Finite-size gap criteria for a 4-state chain with a matrix-product ground state

On an infinite chain with the states |0⟩, |1⟩, |2⟩, |3⟩, Ω has amplitudes ⋯A(s₁)A(s₂)⋯, where
A(0) = [[0,2], [−1,0]]
A(1) = [[2,0], [0,−1]]
A(2) = [[0,1], [2,0]]
A(3) = [[1,0], [0,−2]]
In H = Σhᵢ, each h projects 2 adjacent sites on the kernel of their density matrix in Ω. Bound the bulk gap Δ.

All bounds are rounded outwards (lower ones down, upper ones up). The percentage width comes from the printed bounds, as does the percentage after “at least”, which is rounded down.

The entries of A(s₁)A(s₂) give the 2-site states that occur in Ω:
(1,1): −2|00⟩ + 4|02⟩ + 4|11⟩ + 2|13⟩ − |20⟩ + 2|22⟩ + 2|31⟩ + |33⟩
(1,2): −2|01⟩ − 4|03⟩ + 4|10⟩ + 2|12⟩ − |21⟩ − 2|23⟩ + 2|30⟩ + |32⟩
(2,1): −2|01⟩ − |03⟩ + |10⟩ − 2|12⟩ + 4|21⟩ + 2|23⟩ + 2|30⟩ − 4|32⟩
(2,2): −2|00⟩ − |02⟩ + |11⟩ + 2|13⟩ + 4|20⟩ + 2|22⟩ + 2|31⟩ + 4|33⟩
They span 4 of 16 dimensions. Products of length 1 span all 2×2 matrices and 2 sites have exactly 4 zero-energy states. So on any longer stretch those differ only by their end indices, and Ω is the infinite chain's only one. The range of h is the orthogonal complement, spanned by these orthogonal vectors (squared norms in brackets):
φ₁ = |00⟩ + |13⟩ (2); φ₂ = |22⟩ − |31⟩ (2); φ₃ = |00⟩ − |13⟩ + |22⟩ + |31⟩ (4); φ₄ = |00⟩ + |02⟩ + |11⟩ − |13⟩ + |20⟩ − |22⟩ − |31⟩ + |33⟩ (8); φ₅ = 3|02⟩ − 5|11⟩ − 3|20⟩ + 5|33⟩ (68); φ₆ = |00⟩ − 9|02⟩ + 7|11⟩ − |13⟩ − 9|20⟩ − |22⟩ − |31⟩ + 7|33⟩ (264)
φ₇ = |01⟩ + |30⟩ (2); φ₈ = |03⟩ + |10⟩ (2); φ₉ = |12⟩ + |23⟩ (2); φ₁₀ = |21⟩ + |32⟩ (2); φ₁₁ = |01⟩ − 2|03⟩ + 2|10⟩ − 4|12⟩ − 2|21⟩ + 4|23⟩ − |30⟩ + 2|32⟩ (50); φ₁₂ = 4|01⟩ − 2|03⟩ + 2|10⟩ + |12⟩ + 2|21⟩ − |23⟩ − 4|30⟩ − 2|32⟩ (50)

H² is H plus anticommutators, and only those of overlapping terms can be negative. Projectors obey {h₁,h₂} ≥ −c(h₁ + h₂), where c² is the largest eigenvalue x < 1 of h₁h₂. Its distinct blocks with such an x above 0:
On the 32 states connected to |000⟩ h₁ and h₂ have ranks 24 and 24; (x − 1)¹⁸(314721x² − 77320x + 4624)² = 0; x = 0.143
On the 32 states connected to |001⟩ h₁ and h₂ have ranks 24 and 24; (34969x − 2116)(314721x − 40804)(25x − 4)²(x − 1)¹⁸ = 0; x = 4/25
So c ≤ 2/5: H² ≥ (1 − 2c)H gives Δ ≥ 1/5.

Finite-size criteria. Let εₘ be the least nonzero level of m consecutive terms. Here ε₄ ≥ 0.4140, so for weights wⱼ the translates of (Σwⱼhⱼ)² sum to at least ε₄(Σwⱼ)²H/4, by Cauchy–Schwarz. That sum counts the products of terms n apart with weight qₙ = Σwⱼwⱼ₊ₙ. Compared with q₁H², it lacks only products of commuting terms, which are ≥ 0, and h² = h bounds its excess.
Knabe's flat weights: w = (1, 1, 1, 1), q = (4, 3, 2, 1), so 3H² + H ≥ (4²/4)·0.4140H, and Δ ≥ 0.218.
Gosset and Mozgunov's j(m + 1 − j): w = (2, 3, 3, 2), q = (26, 21, 12, 4), so 21H² + 5H ≥ (10²/4)·0.4140H, and Δ ≥ 0.254.

The transfer map E(X) = ΣA(s)XA(s)ᵀ is [[5,5], [5,5]] on X₁₁,X₂₂ and −4 on X₁₂ (likewise transposed). From (x + 4)²x(x − 10) = 0 its top eigenvalue is λ = 10, with left eigenvector L = diag(1, 1) and right R = diag(1, 1). The next in modulus is −4, so the correlation length is 1.09.

Upper bound. Superpose, with phases zˣ = e^(ikx), the states in which site x has B in place of A, where B(0) = 2e₁₁, B(1) = −e₂₁, B(2) = e₁₁, B(3) = −2e₂₁ in matrix units eᵢⱼ. A term of H feels only the copies with B under it, and each φ with N ≠ 0 contributes:
φ | N = ⟨φ|BA + zAB⟩ | tr(N†LNR)/‖φ‖²
φ₁ | 4e₁₂ − e₂₁ | 17/2
φ₂ | e₁₂ + 4e₂₁ | 17/2
φ₃ | 5e₁₂ − 3e₂₁ | 17/2
φ₄ | 7e₁₂ + e₂₁ | 25/4
φ₆ | −33e₁₂ − 23e₂₁ | 809/132
φ₇ | 4e₁₁ − 4e₂₂ | 16
φ₈ | 2e₁₁ − 2e₂₂ | 4
φ₉ | e₁₁ − e₂₂ | 1
φ₁₀ | 2e₁₁ − 2e₂₂ | 4
φ₁₂ | 15e₁₁ + 15e₂₂ | 9
The sum 2372/33, over λ²tr(LR) = 200, is the energy per site: 593/1650 at k = π. Copies 0,1,2,3 sites apart overlap by 1/2, −1/5, 2/25, −4/125, and the Fourier sum of all overlaps is the squared norm per site, 7/6. So Δ ≤ 0.309. The single mode Σₓe^(ikx)(Oₓ − ⟨O⟩)Ω with O = |0⟩⟨1| and k = π gives 0.830. Optimizing B on 1, 2, 3, 4 sites (12, 48, 192, 768 parameters, 4 s) gives Δ ≤ 0.308, 0.307, 0.306, 0.306 at k = π.

The lower bounds from each length follow. A semidefinite program also finds a γ for which H² − γH splits into positive m-term pieces and positive distant products, so Δ ≥ γ.
m | largest matrix | εₘ ≥ | Knabe | Gosset–Mozgunov | unknowns in the program | γ | seconds
2 | 32 | 3/5 | 1/5 | 1/5 | 42 | 0.241 | 0.03
3 | 128 | 0.4716 | 0.2074 | 0.238 | 930 | 0.293 | 0.9
4 | 512 | 0.4140 | 0.218 | 0.254 | – | not run | 0.4

So 0.293 ≤ Δ ≤ 0.306, a width of 4.2% of the upper bound. The level ε₄ exceeds Δ by at least 35%.

Multiplying A(1) by t and rebuilding h gives these brackets, from γ on 3 terms and B on 3 sites:
t | correlation length | Δ
1/3 | 0.834 | 0.400 to 0.419
1/2 | 0.838 | 0.402 to 0.421
1 | 1.09 | 0.293 to 0.306
2 | 1.53 | 0.177 to 0.181
3 | 1.56 | 0.149 to 0.174